Three-spin clusters in a Heisenberg magnet on a graph of eight sites and nine bonds

Site i has spin sᵢ and spin vector Sᵢ (ħ = 1). Enclose the lowest eigenvalue E₀ of
  (a) H = 2S₁·S₂ + 4S₂·S₃ + S₂·S₄ + 4S₃·S₅ + 4S₄·S₅ + 2S₄·S₆ + S₅·S₇ + 2S₆·S₇ + 2S₆·S₈, with all spins 1/2
  (b) H = 4S₁·S₂ + 4S₂·S₃ + S₂·S₄ + S₃·S₅ + 3S₄·S₅ + S₄·S₆ + S₅·S₇ + 4S₆·S₇ + 4S₆·S₈, with all spins 1/2

Bounds are rounded outwards (lower ones down, upper ones up). Percentages come from the rounded numbers as printed.

(a) Giving each term its own lowest eigenvalue, E₀ ≥ −33/2. On the doublets of three spins ½, the swaps 2Sᵢ·Sⱼ + ½ act as reflections in mirrors 60° apart. So a cluster with couplings u, v, w has the levels −(u + v + w)/4 ± R/2, with R² = u² + v² + w² − uv − uw − vw, and a quartet at (u + v + w)/4. Split H into these parts:
  S₁·S₂ + S₂·S₃ has R² = 1 + 1 − 1 = 1, minimum −1
  S₁·S₂ + S₂·S₄ has R² = 1, minimum −1
  3S₂·S₃ + 3S₃·S₅ has R² = 9 + 9 − 9 = 9, minimum −3
  S₃·S₅ + S₄·S₅ has R² = 1, minimum −1
  2S₄·S₅ + 2S₄·S₆ has R² = 4 + 4 − 4 = 4, minimum −2
  S₄·S₅ + S₅·S₇ has R² = 1, minimum −1
  2S₆·S₇ + 2S₆·S₈ has R² = 4, minimum −2
The shared terms add up: 1 + 1 = 2 for S₁·S₂; 1 + 3 = 4 for S₂·S₃; 3 + 1 = 4 for S₃·S₅; 1 + 2 + 1 = 4 for S₄·S₅. So E₀ ≥ −11.

For an upper bound, take 4a + 3b + 4c + 2d, where a = (1,8)(2,3)(4,5)(6,7), b = (1,8)(2,4)(3,5)(6,7), c = (1,7)(2,3)(4,5)(6,8), d = (1,8)(2,3)(4,6)(5,7) are products of singlets (↑↓ − ↓↑)/√2. Between two of them, Sᵢ·Sⱼ is −3/4 or 3/4 times the overlap if their bonds link i to j in an odd or even number of steps, and otherwise 0. So
  ⟨a|H|a⟩ = (3/4)(−4 − 4 − 2) = −15/2
  ⟨a|b⟩ = 1/2, ⟨a|H|b⟩ = (3/8)(−4 − 1 − 4 − 4 − 2) = −45/8
  ⟨a|c⟩ = 1/2, ⟨a|H|c⟩ = (3/8)(−4 − 4 − 2 − 2) = −9/2
  ⟨a|d⟩ = 1/2, ⟨a|H|d⟩ = (3/8)(−4 − 4 − 2 − 1 − 2) = −39/8
  ⟨b|H|b⟩ = (3/4)(−1 − 4 − 2) = −21/4
  ⟨b|c⟩ = 1/4, ⟨b|H|c⟩ = (3/16)(−4 − 1 − 4 − 4 − 2 − 2) = −51/16
  ⟨b|d⟩ = 1/4, ⟨b|H|d⟩ = (3/16)(−4 − 1 − 4 − 4 − 2 − 1 − 2) = −27/8
  ⟨c|H|c⟩ = (3/4)(−4 − 4 − 2) = −15/2
  ⟨c|d⟩ = 1/4, ⟨c|H|d⟩ = (3/16)(−4 − 4 − 2 − 1 − 2 − 2) = −45/16
  ⟨d|H|d⟩ = (3/4)(−4 − 2 − 1) = −21/4
and ⟨H⟩ = [16·(−15/2) + 24·(−45/8) + 32·(−9/2) + 16·(−39/8) + 9·(−21/4) + 24·(−51/16) + 12·(−27/8) + 16·(−15/2) + 16·(−45/16) + 4·(−21/4)]/[16 + 24·(1/2) + 32·(1/2) + 16·(1/2) + 9 + 24·(1/4) + 12·(1/4) + 16 + 16·(1/4) + 4] = −3309/376 ≤ −8.8005.

Hence −11 ≤ E₀ ≤ −8.8005, a gap of 25% of the trial energy's depth below the spectrum's mean (at 0). Numerically (uncertified) E₀ ≈ −9.3803, so the lower bound has 74% of the slack.

(b) Term by term, E₀ ≥ −69/4. Split H into these parts:
  (7/2)S₁·S₂ + (7/2)S₂·S₃ has R² = 49/4 + 49/4 − 49/4 = 49/4, minimum −7/2
  (1/2)S₁·S₂ + (1/2)S₂·S₄ has R² = 1/4 + 1/4 − 1/4 = 1/4, minimum −1/2
  (1/2)S₂·S₃ + (1/2)S₃·S₅ has R² = 1/4, minimum −1/2
  (1/2)S₂·S₄ + (1/2)S₄·S₅ has R² = 1/4, minimum −1/2
  (1/2)S₃·S₅ + (1/2)S₄·S₅ has R² = 1/4, minimum −1/2
  S₄·S₅ + S₄·S₆ has R² = 1, minimum −1
  S₄·S₅ + S₅·S₇ has R² = 1, minimum −1
  4S₆·S₇ + 4S₆·S₈ has R² = 16 + 16 − 16 = 16, minimum −4
Here 7/2 + 1/2 = 4 for S₁·S₂, S₂·S₃; 1/2 + 1/2 = 1 for S₂·S₄, S₃·S₅; 1/2 + 1/2 + 1 + 1 = 3 for S₄·S₅. So E₀ ≥ −23/2 = −11.5.

For an upper bound, take the state with
  S₁ + S₃ (spin 1) and S₂ coupled to spin 1/2 up, with scalar product −1 and ⟨S₁ᶻ⟩ = ⟨S₃ᶻ⟩ = 1/3, ⟨S₂ᶻ⟩ = −1/6
  S₆ and S₇ + S₈ (spin 1) coupled to spin 1/2 up, with scalar product −1 and ⟨S₆ᶻ⟩ = −1/6, ⟨S₇ᶻ⟩ = ⟨S₈ᶻ⟩ = 1/3
  the singlet S₄·S₅ = −3/4
In a group of sites at its largest spin p, Sᵢ acts as sᵢ/p times the group's spin, and an inner bond gives sᵢsⱼ. The moments follow from a rule: if spins p and q are coupled to total spin S with Sᶻ = S, the first has the mean z component [S(S+1) + p(p+1) − q(q+1)]/(2S + 2). A bond between separate factors of the state gives ⟨Sᵢᶻ⟩⟨Sⱼᶻ⟩. This gives ⟨H⟩ = 4·(−1/2) + 4·(−1/2) + 3·(−3/4) + 4·(−1/2) + 4·(−1/2) = −41/4 = −10.25.

Hence −11.5 ≤ E₀ ≤ −10.25, a gap of 12% of the trial energy's depth below the spectrum's mean (at 0). Numerically E₀ ≈ −10.5389, so the lower bound has 77% of the slack.